Casimir bounds for V₁₀ as a 10-site fragment of the face-centred cubic lattice

All 10 sites are V⁴⁺ (s = 1/2). H = Σ J Sᵢ·Sⱼ over 20 bonds (model values, cm⁻¹):
J = 40 on 1–2, 1–4, 1–5, 1–6, 1–7, 2–3, 2–6, 2–7, 4–5, 4–6, 4–8, 4–9, 5–7, 5–9, 6–7, 6–8, 6–9, 7–9, 8–9, 8–10
Bound E₀, the lowest of its 1024 energies, by splitting H into solvable pieces.

Bounds are rounded outwards (lower ones down, upper ones up). Gaps, the slack and its shares come from the printed numbers.

If H is a sum of pieces, E₀ is at least the sum of their lowest eigenvalues. S(A) sums the spins on the sites A, so S(A)² = Σ s(s+1) + 2Σ Sᵢ·Sⱼ. Two such spins of sizes a and b, coupled to c (written a ⊗ b → c), have S(A)·S(B) = [c(c+1) − a(a+1) − b(b+1)]/2. Images are under the 4 symmetries generated by (1 4)(2 8)(3 10)(7 9) and (1 7)(4 9).

Minimizing each bond, E₀ ≥ −20×40×(1/2)×(1/2 + 1) = −600. That would need S₆·S(1,2,4,7,8,9) = −6×0.75 = −4.5, below its minimum −2.

A star is a site with some of its neighbours. A linear program shares the couplings among stars:
  20 S₁·S(2,4,5,6,7) ≥ −20×(1/2)×(5/2 + 1) = −35; likewise S₄·S(1,5,6,8,9), S₇·S(1,2,5,6,9) and S₉·S(4…8)
  20 S₅·S(1,4,7,9) ≥ −20×(1/2)×(2 + 1) = −30
  20 S₆·S(1,4,7,9) ≥ −20×(1/2)×(2 + 1) = −30
  20 S₂·S(1,3,6) ≥ −20×(1/2)×(3/2 + 1) = −25; likewise S₂·S(3,6,7), S₈·S(4,6,10) and S₈·S(6,9,10)
Pairs in several pieces get their full J: 2×20 = 40 on 1–2, 1–4, 1–5, 1–6, 1–7, 2–3, 2–6 (and pairs equivalent by symmetry). So E₀ ≥ −4×35 − 30 − 30 − 4×25 = −300. No weights do better: ⟨Sᵢ·Sⱼ⟩ = −0.25 on 1–2, 1–4, 2–6, 2–7, 4–8, 6–8, 7–9, 8–9; −0.375 on 1–5, 1–6, 4–5, 4–6, 5–7, 5–9, 6–7, 6–9; −0.5 on 1–7, 4–9; −0.75 on 2–3, 8–10 obeys all such inequalities at this energy. But it makes S(1,5,7)² = 2.25 + 2×(−2×0.375 − 0.5) = −0.25, below its minimum 0.75.

Adding triangles and tetrahedra:
  20 S(1,2,6,7)² ≥ 0; likewise S(4,6,8,9)²
  20 S(1,4,5)² ≥ 20×(1/2)×(3/2) = 15; likewise S(5,7,9)²
  40 S₂·S₃ ≥ −40×(1/2)×(1/2 + 1) = −30; likewise S₈·S₁₀
Subtract the squares' s(s+1) terms, 280×0.75 = 210. So E₀ ≥ 2×15 − 2×30 − 210 = −240. Bicliques such as S(1,9)·S(4,5,6,7) gain nothing.

S(A)², S(B)² and S(A)·S(B) commute, so mixed pieces are solvable too, bonded or not:
  40 S₂·S(1,3,6,7) + 5 S(1,3,6,7)² is least at 1/2 ⊗ 2 → 3/2: 40×(−1.5) + 5×6 = −30 [2 images]
  −10 S₃·S(1,6,7) + 15 S(1,6,7)² is least at 1/2 ⊗ 1/2 → 1: −10×0.25 + 15×0.75 = 8.75 [2 images]
  20 S(1,4,5)² ≥ 20×(1/2)×(3/2) = 15; likewise S(5,7,9)²
Pairs in several pieces get their full J: 10 − 10 = 0 on 1–3, 3–6; 30 + 10 = 40 on 1–6, 1–7 (and pairs equivalent by symmetry). Subtract the squares' s(s+1) terms, 250×0.75 = 187.5. So E₀ ≥ −2×30 + 2×8.75 + 2×15 − 187.5 = −200.

Any state's mean energy bounds E₀ from above. A collinear state with 2, 5, 6, 8 down frustrates 1–4, 1–7, 2–6, 4–9, 6–8, 7–9 and gives −14×10 + 6×10 = −80. In a coupled state Sᵢ acts as gᵢS(A) (projection theorem), with g = 1 at first. Joining A to B adds the energy K times the product S(A)·S(B), where K = Σ J gᵢgⱼ over the bonds between them:
  Align S(1,9) to 1: g = 1/2.
  Align S(4,7) to 1: g = 1/2.
  Align S(5,6) to 1: g = 1/2.
  S₂ with S₃, 1/2 ⊗ 1/2 → 0: product (0 − 0.75 − 0.75)/2 = −0.75, K = 40, energy −30.
  S₈ with S₁₀, 1/2 ⊗ 1/2 → 0: product (0 − 0.75 − 0.75)/2 = −0.75, K = 40, energy −30.
  S(1,9) with S(4,7), 1 ⊗ 1 → 1: product (2 − 2 − 2)/2 = −1, K = 4×40×(1/2)×(1/2) = 40, energy −40; g scales by 1/2 and 1/2.
  S(1,4,7,9) with S(5,6), 1 ⊗ 1 → 0: product (0 − 2 − 2)/2 = −2, K = 8×40×(1/4)×(1/2) = 40, energy −80.
So E₀ ≤ −2×30 − 40 − 80 = −180, with S = 0.

method | certified E₀ | relative gap to −186.14
20 bonds | ≥ −600.00 | 222%
+ 194 stars | ≥ −300.00 | 61%
+ 16 triangles and tetrahedra | ≥ −240.00 | 29%
+ 48 bicliques | ≥ −240.00 | 29%
6 pieces as above | ≥ −200.00 | 7.4%
SDP, ⟨O†O⟩ ≥ 0 for O linear in the spins (18 moments, <0.1 s) | ≥ −270.01 | 45%
SDP, O quadratic (206 moments, 0.1 s) | ≥ −187.67 | 0.82%
collinear | ≤ −80.00 | 57%
coupled | ≤ −180.00 | 3.3%
diagonalization (blocks ≤ 90, <0.1 s) | −186.15 to −186.14 | 0

Uncertified ⟨Sᵢ·Sⱼ⟩, averaged over images, in the ground state (coupled state in brackets): −0.056 (0.000) on 1–2, −0.229 (−0.250) on 1–4, −0.241 (−0.250) on 1–5, −0.238 (−0.250) on 1–6, −0.250 (−0.250) on 1–7, −0.717 (−0.750) on 2–3, −0.061 (0.000) on 2–6. The last split's slack, −186.14 + 200 = 13.86, divides among its pieces by how far their means in that state (from unrounded correlations) exceed their minima:
piece | mean | minimum | share with images
40 S₂·S(1,3,6,7) + 5 S(1,3,6,7)² | −26.47 | −30 | 51%
−10 S₃·S(1,6,7) + 15 S(1,6,7)² | 10.55 | 8.75 | 26%
20 S(1,4,5)² | 16.6 | 15 | 23%

Diagonalization finds S = 0 for the ground state. It puts other total spins, led by 1, above −165.41, so at least 20.73 cm⁻¹ higher.